Cutting a C₂₂H₁₆ hydrocarbon with four hexagons into fragments: lower bounds in the Hubbard model

The molecule is C₂₂H₁₆, with the SMILES C(=Cc1cccc2cc3ccccc3cc12)c1ccccc1. Its 22 carbons, numbered in that order, have one π orbital each, and the 25 bonds are 1–2–…–16, 17–18–19–20–21–22, 1–17, 3–16, 7–16, 9–14 and 17–22. The Hamiltonian is H = −t Σ hᵢⱼ + U Σ nᵢ↑nᵢ↓, where hᵢⱼ = Σσ (c†ᵢσ cⱼσ + h.c.) hops along a bond. Here t = 1 and U = 3, so energies are in units of t.

We bound E₀, the lowest energy of this finite lattice model with 22 π electrons, using interacting pieces of at most six atoms.

Bounds are rounded outwards (lower ones down, upper ones up), unless marked “about”. Gaps and percentages come from the printed numbers.

From above, the best determinant found, which breaks spin symmetry with |n↑ − n↓| up to 0.64, gives −14.624 and a matrix-product state of bond dimension 300 gives E₀ ≤ −17.045, with a hopping energy of −26.8. For a lower bound, put xᵢ = nᵢ − 1 and qᵢ = xᵢ²/2. Since Σxᵢ = 0, the on-site terms equal 3Σqᵢ. If H is cut into pieces, E₀ is at least the sum of their lowest eigenvalues, each taken over all electron numbers N and spins S (Anderson's bound).

Start with the stars (an atom and its neighbours). Each term is shared equally among those of the 22 pieces that contain it. Like pieces share a row.

piece | how many | N, S | energy ≥
−(1/2)(h₁₂ + h₂₃) + q₁ + q₂ + (3/4)q₃ | 8 | 3, 1/2 | −0.93882
−(1/2)(h₁,₁₇ + h₁₇,₁₈ + h₁₇,₂₂) + q₁ + q₁₈ + q₂₂ + (3/4)q₁₇ | 1 | 4, 1 | −1.21796
−(1/2)(h₂₃ + h₃₄ + h₃,₁₆) + q₂ + q₄ + (3/4)(q₃ + q₁₆) | 4 | 4, 1 | −1.24254
−(1/2)(h₃,₁₆ + h₇,₁₆ + h₁₅,₁₆) + (3/4)(q₃ + q₇ + q₁₆) + q₁₅ | 1 | 4, 1 | −1.26664
−(1/2)(h₄₅ + h₅₆) + q₄ + q₅ + q₆ | 6 | 3, 1/2 | −0.91005
−(1/2)(h₇₈ + h₈₉) + (3/4)(q₇ + q₉) + q₈ | 2 | 3, 1/2 | −0.96715

So E₀ ≥ −8×0.93882 − 1.21796 − 4×1.24254 − 1.26664 − 6×0.91005 − 2×0.96715 = −22.35992. The pieces' ground states disagree: ⟨h₂₃⟩ is 1.07 in {2, 3, 4, 16} but 1.37 in {1, 2, 3} (the symmetry-averaged trial state has 0.78), and ⟨q₁₆⟩ is 0.105 in {2, 3, 4, 16} but 0.202 in {3, 7, 15, 16} (the trial state has 0.166). Moving a little of a term to the piece where it contributes the higher energy raises the sum.

The next table tunes the shares, then adds a free-electron piece that spans the whole graph (its minimum is −Σ|one-electron levels|), and then lets overlapping pieces trade terms Sᵢ·Sⱼ, xᵢxⱼ and longer hops that cancel in the sum. A linking piece is a bond that those rings miss, with its neighbours if that makes at most six.

pieces | how many | atoms in each | equal | tuned | free piece | trades | gap/hopping energy | seconds
bonds | 25 | 2 | −36.19 | −36.16 | −26.30 | −26.30 | 35% | 2.6
stars | 22 | 3–4 | −22.36 | −20.11 | −20.11 | −19.95 | 11% | 4.3
connected triples | 34 | 3 | −24.23 | −22.50 | −21.58 | −21.53 | 17% | 11
hexagons with linking pieces | 7 | 4–6 | −20.60 | −19.71 | −19.46 | −19.13 | 7.8% | 20
connected sets of four | 52 | 4 | −24.16 | −19.67 | −19.67 | −18.83 | 6.7% | 53
bonds with all their neighbours | 25 | 4–6 | −22.11 | −19.34 | −19.34 | −18.35 | 4.9% | 58

For the bonds with all their neighbours, the three steps remove 55%, 0% and 20% of the equal shares' gap. The connected sets of four end above the hexagons with linking pieces, although the latter have up to six atoms. Without the free piece, the tuned bonds do worse than simply dropping U, which gives about −30.23.

Here is a whole certificate on the hexagons with linking pieces, with the shares from the column “free piece” rounded. One piece is left with no terms. A piece's slack is its mean in the trial state less its bound.

piece | copies | N, S | energy ≥ | slack
−0.4h₁₂ − 0.9h₂₃ − 0.5h₃₄ − 0.7h₃,₁₆ + 0.2q₁ + 2.5q₂ + 3.1q₃ + 0.1q₄ + q₁₆ | 1 | 5, 1/2 | −1.769 | 0.344
−0.6(h₁₂ + h₁₇,₁₈ + h₁₇,₂₂) − h₁,₁₇ + 2.8q₁ + 0.5q₂ + 3.2q₁₇ + 0.3(q₁₈ + q₂₂) | 1 | 5, 1/2 | −2.109 | 0.266
−0.4h₃₄ − (h₄₅ + h₅₆) − 0.7h₆₇ − 0.2h₇,₁₆ − 0.1q₃ + 2.9q₄ + 3(q₅ + q₆) + 1.6q₇ | 1 | 6, 0 | −2.390 | 0.264
−0.7(h₇₈ + h₁₄,₁₅ + h₁₅,₁₆) − 0.4h₇,₁₆ − 0.6h₈₉ − 0.3h₉,₁₄ + 1.4(q₇ + q₁₄) + 3(q₈ + q₁₅) + 1.3q₉ + 2q₁₆ | 1 | 6, 0 | −2.311 | 0.600
−0.7(h₉,₁₀ + h₁₃,₁₄) − 0.3h₉,₁₄ − (h₁₀,₁₁ + h₁₁,₁₂ + h₁₂,₁₃) + 1.7q₉ + 3(q₁₀ + q₁₁ + q₁₂ + q₁₃) + 1.6q₁₄ | 1 | 6, 0 | −3.335 | 0.376
−0.4(h₁₇,₁₈ + h₁₇,₂₂) − (h₁₈,₁₉ + h₁₉,₂₀ + h₂₀,₂₁ + h₂₁,₂₂) − 0.2q₁₇ + 2.7(q₁₈ + q₂₂) + 3(q₁₉ + q₂₀ + q₂₁) | 1 | 6, 0 | −3.627 | 0.106
−0.1(h₂₃ + h₃₄) − 0.3(h₃,₁₆ + h₆₇ + h₇₈ + h₉,₁₀ + h₁₃,₁₄ + h₁₄,₁₅ + h₁₅,₁₆) − 0.4(h₇,₁₆ + h₈₉ + h₉,₁₄) | 1 | free | −3.993 | 0.533

So E₀ ≥ −1.769 − 2.109 − 2.390 − 2.311 − 3.335 − 3.627 − 3.993 = −19.534. The slacks add up to 2.489, which is this certificate's gap, and 24% of that lies in the piece on {7, 8, 9, 14, 15, 16}. The best entry in the table of all the cuts gives −18.35 ≤ E₀ ≤ −17.045.